The electric field gradient at N1 in 1,3,5-triazine from energy bounds alone

1,3,5-Triazine, C₃H₃N₃, is the planar ring N–CH–N–CH–N–CH, numbered 1 to 6 in that order. The ring atoms lie on a circle in the yz plane, with z pointing from its centre to N1 and numbers increasing from +z towards +y, and outside bonds are radial. Its bonds, and their symmetric copies, are N1–C2 = 1.33 and C–H = 1.09 Å. Ĥ is the Coulomb Hamiltonian of 6 π electrons (36 more are frozen) in 6 orbitals: π₁² π₂² π₃² of Hartree–Fock (RHF) in cc-pVDZ, and the 3 virtual π combinations closest to the STO-3G space. Its rounded integrals define a finite-basis problem, not the continuum one. Energies are in mEh, with totals counted from E(RHF) = −278.705 Eh. The Fock levels are π₁ −603, π₂ −428, π₃ −428, π₄ 182, π₅ 182 and π₆ 414. Percentages are uncertified weights of vectors in excitations i → a of the RHF determinant (only the largest are listed).

ψ is the lowest of 95 ¹A₁ states (in C₂v), and A is the electric field gradient at N1, Σq(3x² − r²)/r⁵ over all other charges q, about that nucleus (in a.u.). Operators are projected on these states. Enclose ⟨A⟩ in ψ from the concavity of the lowest energy of Ĥ + λA, using a sharp floor under the second level and these trial states, found anew at each λ in fixed orbitals: configuration interaction truncated by excitation rank. Bounds are rounded outwards. Widths are taken from the printed bounds; other table entries, intermediate steps and diagnostics use unrounded values.

As exceptions, the worked example's bounds on ⟨A⟩, its δ, each λ* and ratios quoted in the text come from the printed numbers. The Ritz bound U is rounded up, and Temple's L down.

Shell by shell, RHF gives 2.8554 (nuclei and frozen electrons) − 2×0.2927 (π₁) + 2×0.0125 (π₂) − 2×0.7554 (π₃) ≈ 0.784. A's spectrum lies between A₋ = −2.34 and A₊ = 2.96. With ψ as a trial state, the lowest ¹A₁ level of Ĥ + λ(A − 0.8) obeys E₀(λ) ≤ E₀(0) + λ(⟨A⟩ − 0.8). So ⟨A⟩ is enclosed by a Ritz bound U ≥ E₀(0) and Temple's L = E − σ²/(β − E) ≤ E₀(±λ), where E and σ are a trial state's mean energy and spread. β is the second level (at λ = 0, 26% π₁ → π₅) rounded down, and is proved by an untimed Cholesky factorization after lifting the lowest state. λ is in mEh per a.u.

CISDT (64 functions) has U = −70.9. At λ = 50, L = −80.17 − 69.740²/(278 + 80.17) ≈ −93.8, so ⟨A⟩ ≥ 0.8 + (−93.8 + 70.9)/50 ≈ 0.34. At λ = −50, L = −84.45 − 72.161²/(314 + 84.45) ≈ −97.6, so ⟨A⟩ ≤ 0.8 + (−70.9 + 97.6)/50 ≈ 1.34.
λ | E | σ | β | L | ⟨A⟩
−200 | −231.0 | 54.9 | 149 | −239.0 | ≤ 1.65
−100 | −117.7 | 63.9 | 281 | −128.0 | ≤ 1.38
−50 | −84.5 | 72.2 | 314 | −97.6 | ≤ 1.34
−20 | −73.8 | 75.1 | 319 | −88.2 | ≤ 1.67
−10 | −71.9 | 75.5 | 318 | −86.6 | ≤ 2.37
0 | −70.9 | 75.5 | 316 | −85.7 | –
10 | −70.9 | 75.2 | 312 | −85.7 | ≥ −0.68
20 | −71.7 | 74.4 | 306 | −86.4 | ≥ 0.02
50 | −80.2 | 69.7 | 278 | −93.8 | ≥ 0.34
100 | −115.8 | 55.0 | 213 | −125.0 | ≥ 0.25
200 | −273.3 | 51.6 | 42 | −281.8 | ≥ −0.26

Summed over excited states, the uncertified curvature −E₀″(0) is χ = 2×0.641²/393 (43% π₃ → π₅) + 2×0.521²/452 (40% π₃ → π₅) + 2×1.06²/582 (44% π₁ → π₅) + 2×0.540²/715 (73% π₁ → π₆) + … ≈ 0.00868. If the uncertainty δ = U − L(0) = 14.8 and χ stayed constant, ±λ would give a width of 2δ/λ + χλ, which is least, 1.0, at λ* = √(29.6/0.00868) ≈ 58. Of the actual 1.0, rounding aside, about 44% comes from curvature, 41% from the errors of L and the rest from the error of U.

For each trial space, trying round λ in a range set by λ*, the excitation gap and A's spread, and with the width in units of 0.0689, the distance from RHF's 0.7843 to the uncertified true 0.8532:
trial | dimension | ms each | δ | λ* | best λ tried | lower | upper | width
RHF | 1 | <0.1 | 190 | 210 | ±100 | A₋ | A₊ | 77
CISD | 31 | 0.4 | 19 | 66 | ±50 | 0.1 | 1.6 | 22
CISDT | 64 | 0.6 | 15 | 58 | ±50 | 0.34 | 1.34 | 15
CISDTQ | 89 | 0.8 | 0.34 | 8.9 | ±10 | 0.77 | 0.94 | 2.5
CISDTQ5 | 94 | 0.7 | 0.27 | 7.9 | ±10 | 0.78 | 0.93 | 2.2

From CISDT to CISDTQ5, δ shrinks 56-fold and the width 6.7-fold. ⟨A⟩ is positive, as CISD is the first to prove. Of the uncertified shift, 0.0689, changes of occupation (chiefly π₁ −0.038, π₂ −0.084, π₃ −0.084, π₄ +0.085 and π₅ +0.085) supply −0.0236. The other 0.0925 is off-diagonal, A_pq times the density matrix, with its largest term from π₃–π₅ (2×0.828×0.0502 ≈ 0.083).